Two electrons on a ring with a barrier

Two electrons (ħ = m = 1) move in the continuum on a ring of circumference 12, with −6 ≤ x ≤ 6, in the potential v(x) = 0.2χ[−0.5, 0.5], where χ is 1 on its interval and 0 elsewhere. They have the softened Coulomb repulsion w(r) = 1/√(r² + 0.25) along the chord r = (12/π)|sin(πΔx/12)|. E is the lowest singlet without flux. What does a flux Φ of half a quantum do?

Bounds, including those on w and one-electron levels, are rounded outwards (lower ones down, upper ones up). Gaps come from the printed numbers.

The lowest one-electron levels are:
Φ | orbital | free wavenumber | energy to first order in v | certified at least
0 | 1 | 0 | 0 + 0.017 | 0.012
0 | 2, 3 | ±(1/6)π | 0.137 + 0.017 ± 0.016 | 0.137, 0.168
½ | 1, 2 | ±(1/12)π | 0.034 + 0.017 ± 0.016 | 0.034, 0.061
Dropping w gives E ≥ 2 × 0.012 = 0.024, and w ≥ w(12/π) ≥ 0.259 raises that to 0.283.

A preliminary trial state gives E ≤ 0.41. Bazley's inequality w ≥ P[P(w + c)⁻¹P]⁻¹P − c holds for any projection P and shift c > 0. If P keeps the orbital products with energy under the cutoff 0.41 + c, all others stay at or above 0.41, and a finite matrix gives the bound. For the orbitals (1,1) alone, ⟨w⟩ ≈ 0.585 would become 1/0.8472 − 0.7 ≈ 0.480 at c = 0.7. The cutoff 1.11 keeps 13 singlets and gives 0.402. The best trial state's main configurations in the first eight orbitals have these uncertified weights.
orbitals | energy | in that matrix's lowest state | in the best trial state
(1,1) | 2 × 0.012 = 0.024 | 0.7424 | 0.7402
(2,2) | 2 × 0.137 = 0.274 | 0.1498 | 0.1511
(3,3) | 2 × 0.168 = 0.336 | 0.0775 | 0.0783
(1,3) | 0.012 + 0.168 = 0.180 | 0.0300 | 0.0301
all others | – | 0.0003 | 0.0003

Rayleigh–Ritz gives upper bounds, and gaps are relative to w's effect, 0.379.
c | cutoff | states | lower | upper | gap | time
0.7 | 1.11 | 13 | 0.40287 | 0.40322 | 0.092% | 30 ms
3 | 3.41 | 38 | 0.402995 | 0.403047 | 0.014% | 30 ms
10 | 10.41 | 127 | 0.4030141 | 0.4030177 | 0.00095% | 50 ms
So 0.4030141 ≤ E ≤ 0.4030177. The trial state has ⟨w⟩ ≈ 0.311 and largest natural occupations 1.526, 0.302, 0.171, under 0.001.

The same method encloses the other states.
state | bound without w | main orbitals and weight | lower | upper | minus E
lowest triplet at Φ = 0 | 0.149 | (1,2), 98% | 0.4593521 | 0.4593552 | [0.0563344, 0.0563411]
lowest singlet at Φ = ½ | 0.068 | (1,1), 44% | 0.4550603 | 0.4550634 | [0.0520426, 0.0520493]
lowest triplet at Φ = ½ | 0.095 | (1,2), 98% | 0.4078143 | 0.4078180 | [0.0047966, 0.0048039]
The flux raises the ground state by between 0.0047966 and 0.0048039. The ground state is a singlet at Φ = 0 and a triplet at Φ = ½.

Other repulsions give:
w | ground state at Φ = 0 | at Φ = ½ | shift
0.1/√(r² + 0.25) | singlet [0.07837, 0.07838] | triplet [0.12880, 0.12881] | [0.05042, 0.05044]
0.25/√(r² + 0.25) | singlet [0.14598, 0.14599] | triplet [0.17668, 0.17669] | [0.03069, 0.03071]
0.5/√(r² + 0.25) | singlet [0.24004, 0.24005] | triplet [0.25505, 0.25506] | [0.01500, 0.01502]
1.5/√(r² + 0.25) | singlet [0.55501, 0.55502] | triplet [0.55692, 0.55693] | [0.00190, 0.00192]